Lower bounds for two species far apart: the triplet C₂HP (SMILES [CH]=C=[P]) and difluoramine, in the valence orbitals of 6-31G

A. The triplet C₂HP (SMILES [CH]=C=[P], with its heavy atoms numbered from the left). Its nuclei are fixed at these points, in Å:
C1 0 0 1.782
C2 0 0 0.56
P 0 0 −1.125
H 0 0 2.832
We keep 14 electrons in 13 localized ROHF/6-31G valence orbitals of the triplet, freeze 14 core electrons and leave out everything beyond the span of the intrinsic atomic orbitals (built on a minimal ANO-RCC basis). Filled in Hartree–Fock: 1 = σ(C1–C2), 2 = πx(C1–C2), 3 = πy(C1–C2), 4 = σ(C1–H), 5 = σ(C2–P), 6 = s(P). Half filled: 7 = px(P), 8 = py(P). Empty: 9 = σ*(C1–C2), 10 = πx*(C1–C2), 11 = πy*(C1–C2), 12 = σ*(C1–H), 13 = σ*(C2–P). Its Hartree–Fock energy is −416.88889 hartree.

B. Difluoramine (F₂HN, SMILES FNF, with its heavy atoms numbered from the left). Its nuclei are fixed at these points, in Å:
F1 0.028 0.277 −1.086
N −0.167 −0.546 0
F3 0.028 0.277 1.086
H 0.666 −1.163 0
We keep 20 electrons in 13 localized RHF/6-31G valence orbitals, freeze 6 core electrons and leave out everything beyond the span of the intrinsic atomic orbitals (built on a minimal ANO-RCC basis). Filled in Hartree–Fock: 1 = s(F1), 2 = p(F1), 3 = p′(F1), 4 = σ(F1–N), 5 = sp(N), 6 = σ(N–F3), 7 = σ(N–H), 8 = s(F3), 9 = p(F3), 10 = p′(F3). Empty: 11 = σ*(F1–N), 12 = σ*(N–F3), 13 = σ*(N–H). Its Hartree–Fock energy is −253.66133 hartree.

They are too far apart to interact, so H = H_A + H_B, where each part is the Hamiltonian in that species' orbitals, defined by its integrals rounded to doubles. Let E_A(N), E_B(N) and E(N) be the lowest energies of H_A, H_B and H with N electrons, at any spin, in this finite basis and not the continuum. Energies are in millihartree, measured from the Hartree–Fock energies as rounded above. Hartree–Fock means the solution that our iterations reach, which need not be the lowest. Bounds are proved, rounding errors included, and other numbers are only computed. The bounds are rounded outwards, and the windows between them come from the printed numbers. A solve can stop short of its optimum, usually by under 0.1 millihartree, so two solves of the same program can differ slightly.

A lower bound L comes from a semidefinite program that writes H − L as a sum of squares, plus terms that vanish at this electron number. The P, Q and G conditions supply the squares O†O in which O is a sum of terms a_p a_q (P), of terms a†_p a†_q (Q), or of terms a†_p a_q and a constant (G). The T2′ condition supplies (C + u)†(C + u) + (C + v)(C + v)†, whose three-body parts cancel. Here C is a sum of cubic terms a†_p a_q a_r, and u and v are sums of single annihilators. We average over the directions of the spin, and use the doublet part of T2′, with the terms E_pq a_r, where E_pq = a†_p↑ a_q↑ + a†_p↓ a_q↓. The dual program minimizes the energy over one- and two-electron density matrices that give the vanishing terms a zero mean and no allowed square a negative one. No real state need have these relaxed density matrices.

An upper bound comes from a trial state, at the spin that comes out lowest among those that we try. At each spin we try two or more choices of orbitals and starting point, suggested by a rough solve with T2′ in full, and keep the most promising.

First A alone, as a cation, neutral and anion, with upper bounds from selected-CI trial states.
N | trial state | E_A(N) ≤ | with P, Q and G, ≥ | with T2′, ≥
13 | doublet | 153.2 | 68.3 | 143.8
14 | triplet | −166.2 | −228.2 | −170.0
15 | doublet | −129.6 | −190.7 | −133.8

Next B alone, as a cation, neutral and anion, with upper bounds from selected-CI trial states.
N | trial state | E_B(N) ≤ | with P, Q and G, ≥ | with T2′, ≥
19 | doublet | 310.6 | 275.2 | 308.4
20 | singlet | −112.9 | −127.0 | −113.4
21 | doublet | 182.6 | 164.6 | 179.8

H conserves the number of electrons on each side, so E(N) is the least of E_A(N_A) + E_B(N − N_A) over integers N_A. We can bound each such case by adding the separate bounds. A single program for both species knows only the total, so it can do no better, and its relaxed density matrices need not give N_A a definite value.

N = 34, with no net charge. The cases that the tables above cover are these.
N_A | upper bound | lower, with P, Q and G | with T2′
13 | 153.2 + 182.6 = 335.8 | 68.3 + 164.6 = 232.9 | 143.8 + 179.8 = 323.6
14 | −166.2 − 112.9 = −279.1 | −228.2 − 127.0 = −355.2 | −170.0 − 113.4 = −283.4
15 | −129.6 + 310.6 = 181.0 | −190.7 + 275.2 = 84.5 | −133.8 + 308.4 = 174.6
So E(34) ≤ −279.1. The single program gives these bounds. Its shortfall is measured from the least of the sums above, with or without T2′ accordingly.
conditions | mean of N_A | variance of N_A | E(34) ≥ | window | shortfall
P, Q and G | 14.03 | 0.004 | −358.5 | 79.4 | 3.3
T2′ with p, q and r on the same species | 14.00 | 0.001 | −283.4 | 4.3 | within rounding
T2′ in full | 14.00 | 0.001 | −283.4 | 4.3 | within rounding

N = 33, a net charge of +1. The cases that the tables above cover are these.
N_A | upper bound | lower, with P, Q and G | with T2′
13 | 153.2 − 112.9 = 40.3 | 68.3 − 127.0 = −58.7 | 143.8 − 113.4 = 30.4
14 | −166.2 + 310.6 = 144.4 | −228.2 + 275.2 = 47.0 | −170.0 + 308.4 = 138.4
So E(33) ≤ 40.3. The single program gives these bounds. Its shortfall is measured from the least of the sums above, with or without T2′ accordingly.
conditions | mean of N_A | variance of N_A | E(33) ≥ | window | shortfall
P, Q and G | 13.34 | 0.011 | −108.0 | 148.3 | 49.3
T2′ with p, q and r on the same species | 13.33 | 0.005 | −1.6 | 41.9 | 32.0
T2′ in full | 13.33 | 0.006 | −1.5 | 41.8 | 31.9

N_A is an integer, so X = (N_A − 13)(N_A − 14) is never negative. Yet in the last row its mean is 0.006 − 0.33·0.67 = −0.215. So we bound H − μX, which lies below H for μ ≥ 0, with T2′ in full. That can gain at most 0.215 μ, and the best μ brings the relaxed mean of X to zero. We round the largest possible gains up.
We start at the μ whose largest possible gain is about 45% of the window, and choose up to five more from the results so far and the window that is left.
μ | largest possible gain | E(33) ≥ | gain | relaxed mean of N_A | of X
87 | 18.8 | 16.0 | 17.5 | 13.26 | −0.184
170 | 36.6 | 28.1 | 29.6 | 13.11 | −0.083
290 | 62.4 | 30.5 | 32.0 | 13.00 | 0.000
The window is now 9.8.

N = 35, a net charge of −1. The cases that the tables above cover are these.
N_A | upper bound | lower, with P, Q and G | with T2′
14 | −166.2 + 182.6 = 16.4 | −228.2 + 164.6 = −63.6 | −170.0 + 179.8 = 9.8
15 | −129.6 − 112.9 = −242.5 | −190.7 − 127.0 = −317.7 | −133.8 − 113.4 = −247.2
So E(35) ≤ −242.5. The single program gives these bounds. Its shortfall is measured from the least of the sums above, with or without T2′ accordingly.
conditions | mean of N_A | variance of N_A | E(35) ≥ | window | shortfall
P, Q and G | 14.85 | 0.003 | −330.5 | 88.0 | 12.8
T2′ with p, q and r on the same species | 14.88 | 0.000 | −254.4 | 11.9 | 7.2
T2′ in full | 14.88 | 0.000 | −254.4 | 11.9 | 7.2

N_A is an integer, so X = (N_A − 14)(N_A − 15) is never negative. Yet in the last row its mean is 0.000 − 0.88·0.12 = −0.106. So we bound H − μX, which lies below H for μ ≥ 0, with T2′ in full. That can gain at most 0.106 μ, and the best μ brings the relaxed mean of X to zero.
μ | largest possible gain | E(35) ≥ | gain | relaxed mean of N_A | of X
51 | 5.5 | −250.2 | 4.2 | 14.94 | −0.059
100 | 10.6 | −248.1 | 6.3 | 14.97 | −0.026
150 | 15.9 | −247.4 | 7.0 | 14.99 | −0.006
170 | 18.1 | −247.3 | 7.1 | 15.00 | −0.004
190 | 20.2 | −247.3 | 7.1 | 15.00 | −0.002
210 | 22.3 | −247.2 | 7.2 | 15.00 | 0.000
The window is now 4.7.